Which orbitals give the best lower bound from a few operators: two Ga–H σ bonds and one empty orbital of gallane with its Ga–H4 bond stretched to 2.60 Å

Gallane (GaH₃, SMILES [GaH3]), with its Ga–H4 bond stretched from 1.57 to 2.60 Å. Bond lengths in Å: Ga–H3 1.57. We keep 4 electrons in 5 atom-centred combinations of RHF/def2-SVP orbitals, and freeze the other 30. They are 1 = sp(Ga→H3), 2 = s(H3), 3 = sp(Ga→H4), 4 = s(H4), 5 = p(Ga).

Let a_p and b_p remove an up and a down electron from orbital p, and E_pq = a_p†a_q + b_p†b_q. Then H = Σ h_pq E_pq + ½ Σ (pq|rs) (E_pq E_rs − δ_qr E_ps) is defined by these rounded integrals, with h_pq = h_qp and (pq|rs) = (qp|rs) = (rs|pq). Any others are set to zero. That can drop small repulsion integrals. With that and the rounding, this H is only a model of the active space. Energies are in millihartree.
h11 = −1073, h22 = −1240, h33 = −1040, h44 = −1054, h55 = −943, h12 = −285, h13 = −127, h14 = 7, h23 = 28, h24 = −5, h34 = −83
(11|11) = 405, (11|22) = 367, (11|33) = 304, (11|44) = 183, (11|55) = 313, (22|22) = 777, (22|33) = 239, (22|44) = 150, (22|55) = 254, (33|33) = 369, (33|44) = 260, (33|55) = 290, (44|44) = 623, (44|55) = 185, (55|55) = 317
(12|12) = 12, (13|13) = 32, (14|14) = 3, (15|15) = 42, (23|23) = 5, (25|25) = 2, (34|34) = 7, (35|35) = 28
(11|12) = 21, (11|13) = 19, (11|14) = 2, (11|23) = −8, (11|34) = −14, (22|12) = 11, (22|13) = 6, (22|14) = 3, (22|23) = −25, (22|24) = −5, (22|34) = −13, (33|12) = −3, (33|13) = 26, (33|14) = −5, (33|23) = 5, (33|34) = 2, (44|12) = −5, (44|13) = 12, (44|14) = −8, (44|23) = 6, (44|34) = −4, (55|12) = 4, (55|13) = 11, (55|34) = −7
(12|23) = −3, (12|34) = −2, (13|14) = −7, (13|23) = −3, (14|34) = −2, (15|25) = 2, (15|35) = 14, (15|45) = 2, (23|34) = 2

E₀ is the lowest energy of this finite-basis H for 4 electrons with total spin 0. ⟨H⟩ is linear in the moments γ_pq = ⟨E_pq⟩ and Γ(pq|rs) = ⟨E_pq E_rs⟩ − δ_qr γ_ps, the spin-free one- and two-electron reduced density matrices (RDMs). As H is real, we can take the state to be real, with γ_pq = γ_qp and Γ(pq|rs) = Γ(rs|pq) = Γ(qp|sr). Minimizing ⟨H⟩ over all values of the moments that meet a chosen set of necessary conditions is a semidefinite program, and gives a lower bound (the variational 2-RDM method, or bootstrap).

Our operators are the excitations E_pq, the triplet excitations M_pq = √6 b_p†a_q, the singlet pairs S_pq = b_q a_p + b_p a_q, the triplet pairs T_pq = √6 a_q a_p, the hole pairs S† and T†, and c_p = √2 a_p and c†. The square roots only clear fractions. Averaging a state over all directions of its spin leaves γ and Γ unchanged, so we always do so, for trial states too. Then γ and Γ determine the averages of our operators' products. Normal ordering gives
⟨E_pq†E_rs⟩ = δ_pr γ_qs + Γ(qp|rs)
⟨S_pq†S_rs⟩ = Γ(pr|qs) + Γ(ps|qr)
⟨T_pq†T_rs⟩ = Γ(pr|qs) − Γ(ps|qr)
For holes, add 2δ_pq w_rs + 2δ_rs w_pq − δ_ps w_rq − δ_rq w_ps to each Γ(pq|rs), where w = δ − γ.

The N-representability conditions that we impose are:
- Sum rules, two for the number of electrons and one for the total spin: Σ γ_pp = 4, Σ_r Γ(pq|rr) = 3γ_pq and Σ_r Γ(pr|rq) = 0.
- Box bounds: 0 ≤ γ_pp ≤ 2, 0 ≤ Γ(pp|qq) ≤ 4, and any other γ is within ±1 and Γ within ±2.
- ⟨A†A⟩ ≥ 0 for each single operator A above.
- The square O†O has ⟨O†O⟩ ≥ 0 for every real combination O of the operators in a chosen basis, so that their moment matrix ⟨A†B⟩ is positive semidefinite. It has a block for each type of operator, and the constant 1 counts as type E. Complete blocks give the P (S, T), Q (S†, T†) and G (E, M) conditions.

This H is small enough to diagonalize, so we do that first. To make a trial state, we take the main kets of the exact lowest state, and optimize and round their amplitudes. This trial state, which we don't normalize, gives an upper bound. In its kets, pq creates the singlet pair a_p†b_q† + a_q†b_p†, and pp creates a_p†b_p†.
ψ = 50|12 34⟩ + 46|22 34⟩ + 39|12 44⟩ + 36|11 34⟩ + 35|22 44⟩ + 29|11 44⟩ + 23|12 33⟩ + 22|22 33⟩ + 16|11 33⟩ − 10|11 24⟩ + 8|14 22⟩ − 7|24 33⟩ + 5|23 44⟩ − 3|11 23⟩ − 3|14 33⟩ + 3|24 55⟩ + 2|13 22⟩ + 2|13 44⟩ − 2|34 55⟩ + |14 55⟩
Its energy is U ≈ −3510.890, and its correlation energy, counted from the determinant of its most occupied natural orbitals, is 41. The orbitals hold 0.91, 1.10, 0.85, 1.14 and 0.00 electrons. By the gap we mean U minus the lower bound, and by a gain or loss a rise or fall of the lower bound. We also solve with complete blocks beforehand, and use that bound and E₀ to judge our progress and decide when to stop.

We start with these operators in the basis:
Complete blocks: M, S, T†
The bound is then −3542.4.

A complete block is the same condition in any orbitals, but a few operators are not, and nor are the box bounds. We add up to 10 operators in these orbitals, and then start again in localized orbitals that span the same space. To set that budget, we made a first run in each set of orbitals, not shown here. Each could go past 10 operators while its gap was still large, but had to stop once it had 22 or more. They added 10 and 13 respectively. We took the smallest number, but at least 10. At each step we look for single operators or small groups that would rule out the current minimizer, and shortlist them, mainly by cheap estimates that use ψ. We try each candidate by solving again, and keep the one that raises the bound most per operator. Those that we show or work through are picked afterwards: the winner, and a sample that favours large gains and violations. Choices are made before rounding, and ties or very near ties are broken arbitrarily. Gains, losses and computed bounds follow from the rounded gaps, so a very small gain or loss shows as zero. Moments, matrix entries, weights and other diagnostics are each rounded from unrounded values, so they can disagree in the last digits, or show as zero when small. Numbers are computed in floating point unless they are called proved. Proved bounds are rounded outwards, and the windows between them come from the printed numbers, as do percentages. By the minimizer we mean the optimal moments, taken near their analytic centre if they aren't unique.

The dual solution is a certificate: it writes ⟨H⟩ as the bound plus nonnegative terms, such as weighted squares. A term's slack is its value in ψ, so the slacks add up to the gap and show where the bound, or ψ, falls short. In a tight certificate, an operator's square can therefore have a large weight only if the operator nearly annihilates ψ. A certificate's split into squares isn't unique, so squares that we quote in different places can come from different splits. If a square averages to −v at the minimizer, forcing it up to zero should raise the bound by about kv²/2, where k is its stiffness. A new operator often gains more than that, since it allows other squares too. One extra solve gives the stiffness of every square: 1/k = gᵀ(∇²Φ)⁻¹g, where g is the gradient of that average with respect to the independent moments, and Φ = −μ Σ log det is the interior-point solver's barrier, summed over the blocks and scalar inequalities, at the central path's point with μ = gap/200.

Step 1. The gap is 31.5. We try 22 candidates, and show 8.
Terms with most slack, taking at most one from each block: the square of M23 + 0.84 M43 − 0.78 M42 + 0.76 M14 + … with weight 18 has 6; the square of S22 − 0.74 S12 + 0.39 S44 + 0.31 S55 + … with weight 55 has 5.
The off-diagonal moments that lower the minimizer's energy most, relative to ψ, are γ13 = 0.23 (0.14 in ψ; coefficient −254 in ⟨H⟩, counting every term with this moment), Γ(12|22) = 0.41 (0.54 in ψ; coefficient 22 in ⟨H⟩) and Γ(11|12) = 0.37 (0.43 in ψ; coefficient 42 in ⟨H⟩).
add | lowest eigenvector of the enlarged matrix | eigenvalue −v | eigenvector's square in ψ | k | kv²/2 | gain
1, E11, E22 | 0.5 E22 + 0.4 E11 − 0.8 | −0.026 | 0.011 | 23000 | 7.8 | 8.5
E22, E33, E44 | 0.7 E22 − 0.5 E33 − 0.4 E44 | −0.023 | 0.24 | 590 | 0.2 | 0.2
S12†, S22† | 0.9 S22† + 0.5 S12† | −0.28 | 0.025 | 370 | 15 | 14.1
S24†, S44† | S44† − 0.1 S24† | −0.0073 | 0.29 | 2000 | 0.1 | 0.1
S34†, S44† | 0.9 S44† + 0.4 S34† | −0.27 | 0.005 | 500 | 18 | 14.0
T12, T14 | T12 + 0.2 T14 | −0.047 | 0.019 | 1900 | 2.1 | 2.1
T12, T24 | T12 + 0.2 T24 | −0.066 | 0.027 | 800 | 1.7 | 2.5
T15, T25 | 0.9 T15 − 0.4 T25 | −0.035 | <0.0001 | 250 | 0.2 | 0.2
We keep S12† and S22†. The operator S12† + 1.1 S22† puts an electron into the bonding combination of sp(Ga→H3) and s(H3), φ1 + 1.1φ2 (where φ_p is orbital p), which already holds 1.97 electrons. So its square averages to only 0.052 in ψ, against 1.2 for S12† alone. The new certificate has S12† in the square of S22† + 0.65 S12†, with weight 65, and its cross terms with S12† supply −170 of the coefficient −570 of γ12 in ⟨H⟩.

Step 2. The gap is 17.38. We try 23 candidates, and show 9.
Off the diagonal, the energy is lowered most by γ13 = 0.20 (0.14 in ψ; coefficient −254 in ⟨H⟩), Γ(15|15) = −0.09 (−0.02 in ψ; coefficient 42 in ⟨H⟩), Γ(15|51) = −0.05 (0.00 in ψ; coefficient 42 in ⟨H⟩) and Γ(22|23) = 0.039 (0.004 in ψ; coefficient −50 in ⟨H⟩).
add | eigenvector | −v | in ψ | k | kv²/2 | gain
E15, E35, E52 | 0.7 E15 + 0.7 E35 + 0.1 E52 | −0.037 | 0.011 | 660 | 0.45 | 0.43
S33† | 0.8 S22† + 0.5 S12† + 0.1 S33† | −0.015 | 0.018 | 4000 | 0.45 | 0.89
S33†, S44† | 0.9 S44† − 0.4 S33† − 0.2 S22† − 0.1 S12† | −0.074 | 0.032 | 460 | 1.3 | 2.16
S33†, S55† | 0.8 S22† + 0.5 S12† + 0.1 S33† + 0.07 S55† | −0.037 | 0.032 | 2200 | 1.5 | 2.21
S34†, S44† | 0.9 S44† + 0.4 S34† + 0.08 S22† + 0.06 S12† | −0.18 | 0.004 | 300 | 4.9 | 7.70
S55† | 0.8 S22† + 0.5 S12† + 0.08 S55† | −0.022 | 0.021 | 3100 | 0.75 | 1.21
T12, T14 | T12 + 0.2 T14 | −0.045 | 0.019 | 2000 | 2.0 | 1.89
T12, T23 | T12 + 0.2 T23 | −0.058 | 0.0024 | 1100 | 1.9 | 2.55
T14, T34 | T34 − 0.1 T14 | −0.028 | 0.0017 | 1200 | 0.47 | 0.37
We keep S34† and S44†. To see why S44† and S34† go together, note that S44†|12 33⟩ = −S34†|12 34⟩. These kets have amplitudes 23 and 50 in ψ, so they cancel in S44† + 0.46 S34†. Its square averages to 0.0009 in ψ, against 0.30 for S44† alone. The new certificate has S34† in the square of S44† + 0.46 S34† + 0.04 S22† + 0.03 S12†, with weight 79, and its cross terms with S34† supply −145 of the coefficient −166 of γ34 in ⟨H⟩.

Step 3. The gap is 9.68. We try 22 candidates, and show 10.
add | eigenvector | −v | in ψ | k | kv²/2 | gain
S11†, S13†, S33† | 0.5 S12† + 0.5 S33† + 0.4 S22† + 0.3 S34† + … | −0.050 | 0.0085 | 680 | 0.85 | 1.15
S13†, S33†, S55† | 0.6 S22† + 0.5 S33† + 0.4 S12† + 0.4 S34† + … | −0.052 | 0.015 | 940 | 1.3 | 2.02
S23†, S33† | 0.7 S22† + 0.5 S12† + 0.5 S33† + 0.3 S34† + … | −0.038 | 0.0042 | 900 | 0.65 | 1.05
S33† | 0.7 S22† + 0.5 S12† + 0.4 S33† + 0.3 S34† + … | −0.025 | 0.0068 | 1500 | 0.47 | 0.90
S33†, S55† | 0.7 S22† + 0.5 S12† + 0.4 S33† + 0.3 S34† + … | −0.040 | 0.017 | 1300 | 1.0 | 1.89
S55† | 0.7 S22† + 0.5 S12† + 0.4 S44† + 0.06 S55† + … | −0.014 | 0.012 | 5200 | 0.51 | 0.92
T12, T13 | T12 + 0.2 T13 | −0.043 | 0.0067 | 1700 | 1.6 | 1.17
T12, T23 | T12 + 0.2 T23 | −0.051 | 0.0019 | 1500 | 2.0 | 1.60
T13, T34 | T34 − 0.2 T13 | −0.020 | 0.0086 | 2900 | 0.58 | 0.47
T24, T34 | T34 − 0.1 T24 | −0.024 | 0.0056 | 2500 | 0.72 | 0.64
We keep S33† and S55†.

Step 4. The gap is 7.79. We try 22 candidates, and show 11.
Slack in each block or other part of the certificate, leaving out any that rounds to zero: single operators 0.3, M 4.7, S 1.6, S† 0.5, T† 0.7.
Terms with most slack: the square of M23 + 0.94 M14 + 0.85 M24 + 0.79 M12 + … with weight 9.3 has 2.4; the square of S55 − 0.44 S12 + 0.36 S22 + 0.29 S11 + … with weight 33 has 0.8.
(a) The minimizer has Γ(12|21) = 0.593 (0.566 in ψ; coefficient 12 in ⟨H⟩), Γ(13|22) = 0.21 (0.16 in ψ; coefficient 12 in ⟨H⟩), Γ(11|22) = 0.598 (0.610 in ψ), Γ(12|23) = −0.09, Γ(22|33) = 1.14 and Γ(23|32) = −0.65. For O = T12 + 0.2 T23,
⟨O†O⟩ = [Γ(11|22) − Γ(12|21)] + 0.04[Γ(22|33) − Γ(23|32)] + 0.4[Γ(12|23) − Γ(13|22)] = 0.005 + 0.072 − 0.120 = −0.043, against 0.0029 in ψ.
Adding T12 and T23 would give the enlarged matrix the lowest eigenvalue −0.043, whose eigenvector's square has stiffness 1300, which suggests a gain of 1.2. They gain 1.08.
(b) The minimizer has Γ(33|44) = 0.688 (0.707 in ψ), Γ(14|23) = 0.018 (0.011 in ψ; coefficient 0 in ⟨H⟩), Γ(13|24) = −0.006 and Γ(34|43) = 0.688. For O = T34 + 0.9 T12,
⟨O†O⟩ = [Γ(33|44) − Γ(34|43)] + 0.81[Γ(11|22) − Γ(12|21)] + 1.8[Γ(13|24) − Γ(14|23)] = 0.000 + 0.004 − 0.043 = −0.039, against 0.020 in ψ.
Adding T12 and T34 would give eigenvalue −0.022 and stiffness 1500, so we expect 0.36. They gain 0.56.
(c) The minimizer has Γ(11|44) = 1.25 (1.04 in ψ). For A = E44, B = E11 and C = E43,
⟨A†A⟩ = γ44 + Γ(44|44) = 1.55
⟨A†B⟩ = Γ(11|44) = 1.251, ⟨B†B⟩ = γ11 + Γ(11|11) = 1.22
⟨A†C⟩ = γ34 + Γ(34|44) = 1.385, ⟨B†C⟩ = Γ(11|34) = 0.75, ⟨C†C⟩ = γ33 + Γ(34|43) = 1.54
So O = A − 0.7B − 0.6C has ⟨O†O⟩ = −0.081, against 0.23 in ψ.
Adding E11, E43 and E44 would give eigenvalue −0.050 and stiffness 230, so we expect 0.29. They gain 0.31.
Gains from other candidates: S11† and S13† → 0.46; S11† and S23† → 0.39; S13† → 0.13; S23† → 0.12; T12 and T13 → 0.98; T12 and T14 → 0.27; T23 and T34 → 0.35; T24 and T34 → 0.53.
We keep T12 and T23. Note that T12|11 24⟩ = T23|12 34⟩. These kets have amplitudes −10 and 50 in ψ, so they cancel in T12 + 0.2 T23. Its square averages to 0.0029 in ψ, against 0.044 for T12 alone. The new certificate has T23 in the square of T12 + 0.15 T23, with weight 75.

Step 5. The gap is 6.71. We try 13 candidates, and show 8.
(a) The minimizer has Γ(11|33) = 0.55 (0.76 in ψ) and Γ(13|31) = −0.22 (−0.38 in ψ; coefficient 32 in ⟨H⟩). For A = T13 and B = T23,
⟨A†A⟩ = Γ(11|33) − Γ(13|31) = 0.7755
⟨A†B⟩ = Γ(12|33) − Γ(13|32) = 1.1711, ⟨B†B⟩ = Γ(22|33) − Γ(23|32) = 1.7613
So O = A − 0.66B has ⟨O†O⟩ = −0.0031, against 0.12 in ψ.
Adding T13 would give eigenvalue −0.0027 and stiffness 600, so we expect less than 0.01. It gains 0.01.
(b) The minimizer has Γ(22|22) = 0.475 (0.500 in ψ) and Γ(12|22) = 0.532 (0.540 in ψ; coefficient 22 in ⟨H⟩). For A = S22†, B = S12†, C = S11† and D = S55†,
⟨A†A⟩ = 4 − 4γ22 + 2Γ(22|22) = 0.58900
⟨A†B⟩ = −2γ12 + 2Γ(12|22) = −0.83759, ⟨B†B⟩ = 2 − γ11 − γ22 + Γ(11|22) + Γ(12|21) = 1.19920
⟨A†C⟩ = 2Γ(12|12) = 0.7321, ⟨B†C⟩ = −2γ12 + 2Γ(11|12) = −1.0562, ⟨C†C⟩ = 4 − 4γ11 + 2Γ(11|11) = 0.976
⟨A†D⟩ = 2Γ(25|25) = −0.056, ⟨B†D⟩ = 2Γ(15|25) = −0.075, ⟨C†D⟩ = 2Γ(15|15) = −0.077, ⟨D†D⟩ = 4 − 4γ55 + 2Γ(55|55) = 3.97
So O = A + 0.9B + 0.22C + 0.04D has ⟨O†O⟩ = −0.0011, against 0.0039 in ψ.
Adding S11† would give eigenvalue −0.0011 and stiffness 18000, so we expect 0.01. It gains 0.06.
(c) The minimizer has Γ(33|44) = 0.688 (0.707 in ψ), Γ(22|33) = 1.14, Γ(23|32) = −0.62, Γ(23|34) = 0.07, Γ(24|33) = −0.10 and Γ(34|43) = 0.688. For O = T34 − 0.1 T23,
⟨O†O⟩ = [Γ(33|44) − Γ(34|43)] + 0.01[Γ(22|33) − Γ(23|32)] − 0.2[Γ(23|34) − Γ(24|33)] = 0.0000 + 0.0176 − 0.0340 = −0.0164, against 0.0082 in ψ.
Adding T34 would give eigenvalue −0.017 and stiffness 3800, so we expect 0.55. It gains 0.44.
Gains from other candidates: E13 and E23 → 0.02; E14 and E24 → 0.00; S11† and S13† → 0.16; S23† → 0.02; T24 → 0.01.
We keep T34, which takes a triplet pair from sp(Ga→H4) and s(H4). Note that T34|23 44⟩ = T23|22 34⟩. These kets have amplitudes 5 and 46 in ψ, so they cancel in T34 − 0.11 T23. Its square averages to 0.0084 in ψ, against 0.021 for T34 alone. The new certificate has T34 in the square of T34 − 0.08 T23 + 0.05 T12, with weight 41.

Step 6. The gap is 6.27. We try 8 candidates, and show 5.
Off the diagonal, the energy is lowered most by γ13 = 0.159 (0.139 in ψ; coefficient −254 in ⟨H⟩), Γ(12|43) = 1.06 (0.85 in ψ; coefficient −4 in ⟨H⟩) and Γ(23|32) = −0.62 (−0.47 in ψ; coefficient 5 in ⟨H⟩).
add | eigenvector | −v | in ψ | k | kv²/2 | gain
S11† | 0.6 S22† + 0.5 S12† + 0.5 S44† + 0.1 S11† + … | −0.00053 | 0.0019 | 28000 | <0.01 | 0.02
S24† | 0.8 S22† + 0.6 S12† − 0.2 S44† + 0.04 S24† + … | −0.00026 | 0.0022 | 76000 | <0.01 | 0.01
T13 | 0.8 T13 − 0.5 T23 − 0.4 T34 + 0.2 T12 | −0.011 | 0.063 | 450 | 0.03 | 0.04
T14 | T34 − 0.1 T14 + 0.05 T23 + 0.04 T12 | −0.0087 | 0.0014 | 2800 | 0.11 | 0.30
T24 | T34 − 0.2 T24 + 0.1 T12 + 0.09 T23 | −0.0084 | 0.0071 | 2500 | 0.09 | 0.28
We keep T14, which takes a triplet pair from sp(Ga→H3) and s(H4). Note that T34|24 33⟩ = −T14|12 34⟩. These kets have amplitudes −7 and 50 in ψ, so they cancel in T34 − 0.14 T14. Its square averages to 0.0026 in ψ, against 0.021 for T34 alone. The new certificate has T14 in the square of T34 + 0.29 T12 − 0.09 T14 + 0.04 T23, with weight 53.

With 10 operators added, the bound is −3516.86 and the gap is 5.97.

The sum-of-squares certificate for the conditions that we chose, rounded to rational numbers and verified in exact arithmetic, proves E₀ ≥ −3516.87. These are some of its main squares:
weight | operator | slack
87 | S22 − 0.75 S12 − 0.22 S11 + 0.15 S23 + … | 0.1
59 | M11 + 0.61 M33 + 0.57 M44 + 0.5 M22 + … | 0.7
38 | M22 + 0.64 M12 − 0.63 M21 + 0.58 M23 + … | 1.4
The operator S22 − 1.1 S12 takes an electron from the antibonding combination of s(H3) and sp(Ga→H3), φ2 − 1.1φ1, which holds only 0.04 electrons. So its square averages to only 0.048 in ψ, against 1.0 for S22 alone.

With the trial state, we have proved −3516.87 ≤ E₀ ≤ −3510.88, a window of 5.99, or 15% of ψ's correlation energy. Our earlier diagonalization gave E₀ ≈ −3511.43, so the lower bound is off by 5.44 and the upper by 0.55.

Now take localized orbitals. In terms of the first set of orbitals χ, they are:
1 = σ(Ga–H3) ≈ 0.67χ1 + 0.74χ2
2 = σ(Ga–H4) ≈ −0.05χ2 + 0.63χ3 + 0.77χ4
3 = p(Ga) ≈ χ5
4 = σ*(Ga–H4) ≈ −0.08χ1 + 0.77χ3 − 0.63χ4
5 = σ*(Ga–H3) ≈ 0.74χ1 − 0.67χ2 − 0.09χ4
The integrals are rounded afresh, so E₀ may change a little:
h11 = −1453, h22 = −1137, h33 = −943, h44 = −949, h55 = −868, h12 = −35, h14 = −27, h15 = 51, h24 = −11, h25 = −48, h45 = −100
(11|11) = 538, (11|22) = 194, (11|33) = 285, (11|44) = 240, (11|55) = 464, (22|22) = 410, (22|33) = 222, (22|44) = 363, (22|55) = 210, (33|33) = 317, (33|44) = 254, (33|55) = 282, (44|44) = 359, (44|55) = 248, (55|55) = 437
(12|12) = 5, (13|13) = 23, (14|14) = 15, (15|15) = 111, (23|23) = 13, (24|24) = 112, (25|25) = 13, (34|34) = 16, (35|35) = 22, (45|45) = 18
(11|12) = −10, (11|14) = −14, (11|15) = −94, (11|24) = 48, (11|25) = 41, (11|45) = 5, (22|12) = 6, (22|14) = 25, (22|15) = 23, (22|24) = −79, (22|25) = −17, (22|45) = 26, (33|12) = 10, (33|14) = 3, (33|15) = 29, (33|24) = 49, (33|25) = 13, (44|12) = 7, (44|14) = 17, (44|15) = 26, (44|24) = −43, (44|25) = −8, (44|45) = 16, (55|12) = −6, (55|14) = −5, (55|15) = −85, (55|24) = 46, (55|25) = 33, (55|45) = 4
(12|14) = 7, (12|15) = 17, (12|24) = 9, (12|25) = 2, (12|45) = 5, (13|23) = 9, (13|34) = 6, (13|35) = 20, (14|15) = 9, (14|24) = −2, (14|25) = 2, (14|45) = 13, (15|24) = 7, (15|25) = −9, (15|45) = 2, (23|34) = 13, (23|35) = 8, (24|25) = 19, (24|45) = −10, (25|45) = 7, (34|35) = 4

As before, we first diagonalize H, solve with complete blocks, and make a trial state:
ψ = 200|11 22⟩ − 47|11 44⟩ − 20|22 55⟩ − 10|11 45⟩ + 5|11 24⟩ + 4|12 33⟩ − 4|22 33⟩ + 4|44 55⟩ − 3|11 33⟩ − 3|11 55⟩ − 3|12 44⟩ − 3|12 55⟩ − 3|22 45⟩ + 2|11 25⟩ − 2|22 44⟩ − |14 33⟩ + |14 55⟩ + |25 44⟩ + |33 44⟩
Its energy is U ≈ −3507.092, and its correlation energy, counted from its first ket, is 41. The orbitals hold 1.98, 1.88, 0.00, 0.11 and 0.03 electrons.

With the same starting basis, the bound is −3537.2.

Step 1. The gap is 30.1. We try 22 candidates, and show 9.
(a) The minimizer has Γ(33|45) = 0.09 (0.00 in ψ; coefficient 0 in ⟨H⟩), Γ(34|53) = −0.07 (0.00 in ψ; coefficient 8 in ⟨H⟩), Γ(33|44) = 0.04, Γ(33|55) = 0.02, Γ(34|43) = 0.01 and Γ(35|53) = 0.02. For O = T35 − 0.9 T34,
⟨O†O⟩ = [Γ(33|55) − Γ(35|53)] + 0.81[Γ(33|44) − Γ(34|43)] − 1.8[Γ(33|45) − Γ(34|53)] = 0.00 + 0.02 − 0.29 = −0.27, against less than 0.001 in ψ.
Adding T34 and T35 would give eigenvalue −0.15 and stiffness 130, so we expect 1.5. They gain 1.6.
(b) The minimizer has Γ(11|11) = 1.51 (1.98 in ψ). For A = S11† and B = S15†,
⟨A†A⟩ = 4 − 4γ11 + 2Γ(11|11) = 0
⟨A†B⟩ = −2γ15 + 2Γ(11|15) = 0.27, ⟨B†B⟩ = 2 − γ11 − γ55 + Γ(11|55) + Γ(15|51) = 0.11
So O = A − 0.8B has ⟨O†O⟩ = −0.36, against 0.044 in ψ.
Adding S11† and S15† would give eigenvalue −0.22 and stiffness 380, so we expect 9.2. They gain 8.0.
Gains from other candidates: E11, E22 and E44 → 3.8; S11†, S15† and S55† → 13.6; S11† and S45† → 0.3; S11† and S55† → 3.2; S22† and S44† → 0.8; T15 and T25 → 0.9; T23, T34 and T35 → 1.9.
We keep S11†, S15† and S55†. Note that S11†|22 55⟩ = S55†|11 22⟩. These kets have amplitudes −20 and 200 in ψ, so they cancel in S11† + 0.1 S55†. Its square averages to 0.0040 in ψ, against 0.042 for S11† alone. The new certificate has S55† in the square of S11† − 0.99 S15† + 0.15 S55†, with weight 51, and its cross terms with S55† supply 31 of the coefficient 111 of Γ(15|15) in ⟨H⟩.

Step 2. The gap is 16.47. We try 22 candidates, and show 8.
Slack by part: single operators 1.0, M 10.4, S 3.9, S† 0.8, T† 0.4.
Terms with most slack: the square of M12 − 0.35 M44 + 0.25 M22 − 0.25 M15 + … with weight 50 has 4.1; the square of S55 + 0.96 S33 − 0.38 S15 + 0.33 S44 + … with weight 28 has 2.9; the square of T15 with weight 57 has 1.0.
(a) The minimizer has Γ(22|22) = 1.71 (1.88 in ψ). For A = S22†, B = S44† and C = S33†,
⟨A†A⟩ = 4 − 4γ22 + 2Γ(22|22) = 0.215
⟨A†B⟩ = 2Γ(24|24) = −0.941, ⟨B†B⟩ = 4 − 4γ44 + 2Γ(44|44) = 3.59
⟨A†C⟩ = 2Γ(23|23) = −0.06, ⟨B†C⟩ = 2Γ(34|34) = 0.04, ⟨C†C⟩ = 4 − 4γ33 + 2Γ(33|33) = 3.81
So O = A + 0.3B + 0.01C has ⟨O†O⟩ = −0.027, against 0.037 in ψ.
Adding S22†, S33† and S44† would give eigenvalue −0.14 and stiffness 340, so we expect 3.3. They gain 4.14, and separately they gain 0.73, 1.19 and 0.24.
(b) The minimizer has Γ(11|11) = 1.85 (1.98 in ψ) and Γ(11|14) = 0.06 (0.00 in ψ; coefficient −28 in ⟨H⟩). For A = S11†, B = S15†, C = S14† and D = S55†,
⟨A†A⟩ = 4 − 4γ11 + 2Γ(11|11) = 0.129
⟨A†B⟩ = −2γ15 + 2Γ(11|15) = 0.042, ⟨B†B⟩ = 2 − γ11 − γ55 + Γ(11|55) + Γ(15|51) = 0.041
⟨A†C⟩ = −2γ14 + 2Γ(11|14) = 0.060, ⟨B†C⟩ = −γ45 + Γ(11|45) + Γ(14|51) = −0.036, ⟨C†C⟩ = 2 − γ11 − γ44 + Γ(11|44) + Γ(14|41) = 0.09
⟨A†D⟩ = 2Γ(15|15) = −0.58, ⟨B†D⟩ = −2γ15 + 2Γ(15|55) = −0.01, ⟨C†D⟩ = 2Γ(15|45) = −0.01, ⟨D†D⟩ = 4 − 4γ55 + 2Γ(55|55) = 3.81
So O = A − 0.9B − 0.7C + 0.1D has ⟨O†O⟩ = −0.073, against 0.012 in ψ.
Adding S14† would give eigenvalue −0.037 and stiffness 1300, so we expect 0.89. It gains 2.40.
Gains from other candidates: S22† → 0.73; S22† and S44† → 2.79; S22†, S44† and S45† → 5.90; S24† and S33† → 2.51; S45† → 0.73; T14 and T15 → 0.73.
We keep S14†, which puts a singlet pair into σ(Ga–H3) and σ*(Ga–H4). Since S14† puts an electron into the nearly full σ(Ga–H3), it nearly annihilates ψ, and its square averages to only 0.021 there. The new certificate has S14† in the square of S11† − 0.92 S15† − 0.4 S14† + 0.15 S55†, with weight 59, and its cross terms with S14† supply −44 of the coefficient −200 of γ45 in ⟨H⟩.

Step 3. The gap is 14.07. We try 22 candidates, and show 9.
(a) The minimizer has Γ(15|51) = 0.003 (−0.006 in ψ; coefficient 111 in ⟨H⟩), Γ(11|55) = 0.003 (0.011 in ψ), Γ(11|44) = 0.23, Γ(11|45) = 0.053, Γ(14|41) = −0.10 and Γ(14|51) = −0.026. For O = T15 − 0.2 T14,
⟨O†O⟩ = [Γ(11|55) − Γ(15|51)] + 0.04[Γ(11|44) − Γ(14|41)] − 0.4[Γ(11|45) − Γ(14|51)] = 0.0000 + 0.0132 − 0.0316 = −0.0184, against 0.0018 in ψ.
Adding T14 and T15 would give eigenvalue −0.018 and stiffness 910, so we expect 0.15. They gain 0.53.
(b) The minimizer has Γ(22|22) = 1.75 (1.88 in ψ) and Γ(12|12) = −0.03 (0.01 in ψ; coefficient 5 in ⟨H⟩). For A = S22†, B = S11†, C = S44† and D = S45†,
⟨A†A⟩ = 4 − 4γ22 + 2Γ(22|22) = 0.19
⟨A†B⟩ = 2Γ(12|12) = −0.06, ⟨B†B⟩ = 4 − 4γ11 + 2Γ(11|11) = 0.10
⟨A†C⟩ = 2Γ(24|24) = −0.91, ⟨B†C⟩ = 2Γ(14|14) = −0.15, ⟨C†C⟩ = 4 − 4γ44 + 2Γ(44|44) = 3.65
⟨A†D⟩ = 2Γ(24|25) = −0.29, ⟨B†D⟩ = 2Γ(14|15) = −0.19, ⟨C†D⟩ = −2γ45 + 2Γ(44|45) = −0.02, ⟨D†D⟩ = 2 − γ44 − γ55 + Γ(44|55) + Γ(45|54) = 1.83
So O = A + 0.6B + 0.3C + 0.2D has ⟨O†O⟩ = −0.21, against 0.051 in ψ.
Adding S22†, S44† and S45† would give eigenvalue −0.17 and stiffness 290, so we expect 4.2. They gain 4.69, and separately they gain 0.48, 0.17 and 0.52.
Gains from other candidates: E15, E24 and E42 → 0.22; S12† → 0.65; S22† → 0.48; S22† and S44† → 2.13; S24† → 0.39; S33† → 1.09; T15 and T25 → 0.19.
We keep S22†, S44† and S45†. The new certificate has S44† in the square of S22† + 0.31 S11† + 0.25 S44† + 0.24 S14† + …, with weight 47, and its cross terms with S44† supply 47 of the coefficient 112 of Γ(24|24) in ⟨H⟩.

Step 4. The gap is 9.38. We try 22 candidates, and show 10.
Slack by part: single operators 0.9, M 5.2, S 2.2, S† 0.8, T† 0.3.
Terms with most slack: the square of M12 − 0.63 M15 − 0.43 M14 + 0.27 M25 + … with weight 38 has 2.8; the square of S33 + 0.86 S55 − 0.26 S15 + 0.23 S24 + … with weight 38 has 1.6.
(a) The minimizer has Γ(22|22) = 1.79 (1.88 in ψ) and γ24 = 0.008 (0.034 in ψ; coefficient −22 in ⟨H⟩). For A = S24†, B = S22† and C = S44†,
⟨A†A⟩ = 2 − γ22 − γ44 + Γ(22|44) + Γ(24|42) = 0.03
⟨A†B⟩ = −2γ24 + 2Γ(22|24) = 0.090, ⟨B†B⟩ = 4 − 4γ22 + 2Γ(22|22) = 0.25
⟨A†C⟩ = −2γ24 + 2Γ(24|44) = −0.04, ⟨B†C⟩ = 2Γ(24|24) = −0.88, ⟨C†C⟩ = 4 − 4γ44 + 2Γ(44|44) = 3.65
So O = A − 0.9B − 0.2C has ⟨O†O⟩ = −0.084, against 0.019 in ψ.
Adding S24† would give eigenvalue −0.054 and stiffness 840, so we expect 1.2. It gains 2.10.
(b) The minimizer has Γ(11|55) = 0.003 (0.011 in ψ), Γ(15|51) = 0.003 (−0.006 in ψ; coefficient 111 in ⟨H⟩), Γ(11|45) = 0.061 (0.047 in ψ; coefficient 10 in ⟨H⟩), Γ(11|44) = 0.24, Γ(14|41) = −0.09 and Γ(14|51) = −0.035. For O = T15 − 0.3 T14,
⟨O†O⟩ = [Γ(11|55) − Γ(15|51)] + 0.09[Γ(11|44) − Γ(14|41)] − 0.6[Γ(11|45) − Γ(14|51)] = 0.000 + 0.030 − 0.058 = −0.028, against 0.0039 in ψ.
Adding T14 and T15 would give eigenvalue −0.026 and stiffness 1100, so we expect 0.37. They gain 0.94.
(c) The minimizer has Γ(11|11) = 1.92 (1.98 in ψ) and Γ(13|13) = −0.17 (−0.04 in ψ; coefficient 23 in ⟨H⟩). For A = S11†, B = S55† and C = S33†,
⟨A†A⟩ = 4 − 4γ11 + 2Γ(11|11) = 0.081
⟨A†B⟩ = 2Γ(15|15) = −0.503, ⟨B†B⟩ = 4 − 4γ55 + 2Γ(55|55) = 3.88
⟨A†C⟩ = 2Γ(13|13) = −0.349, ⟨B†C⟩ = 2Γ(35|35) = 0.04, ⟨C†C⟩ = 4 − 4γ33 + 2Γ(33|33) = 3.89
So O = A + 0.13B + 0.1C has ⟨O†O⟩ = −0.014, against 0.032 in ψ.
Adding S33† would give eigenvalue −0.026 and stiffness 1400, so we expect 0.47. It gains 1.12.
Gains from other candidates: E13, E31 and E53 → 0.16; E15, E24 and E42 → 0.56; S12† → 0.36; S25† → 0.20; T12 and T15 → 0.09; T13 and T35 → 0.03; T15 and T45 → 0.08.
We keep S24†, which puts a singlet pair into σ(Ga–H4) and σ*(Ga–H4). Since S24† puts an electron into the nearly full σ(Ga–H4), it nearly annihilates ψ, and its square averages to only 0.0093 there. The new certificate has S24† in the square of S22† − 0.74 S24† + 0.34 S15† + 0.22 S44† + …, with weight 57, and its cross terms with S24† supply −37 of the coefficient −86 of Γ(24|44) in ⟨H⟩.

In tables, O combines the new operators, and perhaps some already in the basis, so that its square has a negative average at the minimizer.

Steps 5 and 6, showing only what we keep:
step | gap | add | O | ⟨O†O⟩ | in ψ | gain
5 | 7.28 | S33† | S11† + 0.1 S55† + 0.06 S33† + 0.05 S45† | −0.0077 | 0.0080 | 0.83
6 | 6.45 | S25† | S24† + 0.9 S11† − 0.6 S22† + 0.4 S25† − 0.1 S44† + 0.1 S55† | −0.018 | 0.0060 | 0.31

With 10 operators added, the bound is −3513.23 and the gap is 6.14.

The sum-of-squares certificate for the conditions that we chose, rounded to rational numbers and verified in exact arithmetic, proves E₀ ≥ −3513.24. These are some of its main squares:
weight | operator | slack
114 | S55 + 0.16 S25 + 0.12 S11 − 0.1 S45 + … | 0.3
53 | S22† − 0.88 S24† + 0.21 S44† − 0.21 S25† + … | 0.1
29 | M24 + 0.48 M22 + 0.39 M44 − 0.23 M42 + … | 0.3

With the trial state, we have proved −3513.24 ≤ E₀ ≤ −3507.09, a window of 6.15, or 15% of ψ's correlation energy. Our earlier diagonalization gave E₀ ≈ −3507.28, so the lower bound is off by 5.96 and the upper by 0.19.

Each set of orbitals has its own trial state, and complete blocks would leave them gaps of 1.668 and 1.329. So to compare them, we give how far each gap is above that:
operators added, at most | atom-centred orbitals | localized orbitals
0 | 29.8 | 28.8
2 | 15.71 | 28.8
4 | 8.01 | 12.74
6 | 6.12 | 12.74
8 | 5.04 | 5.95
10 | 4.30 | 4.81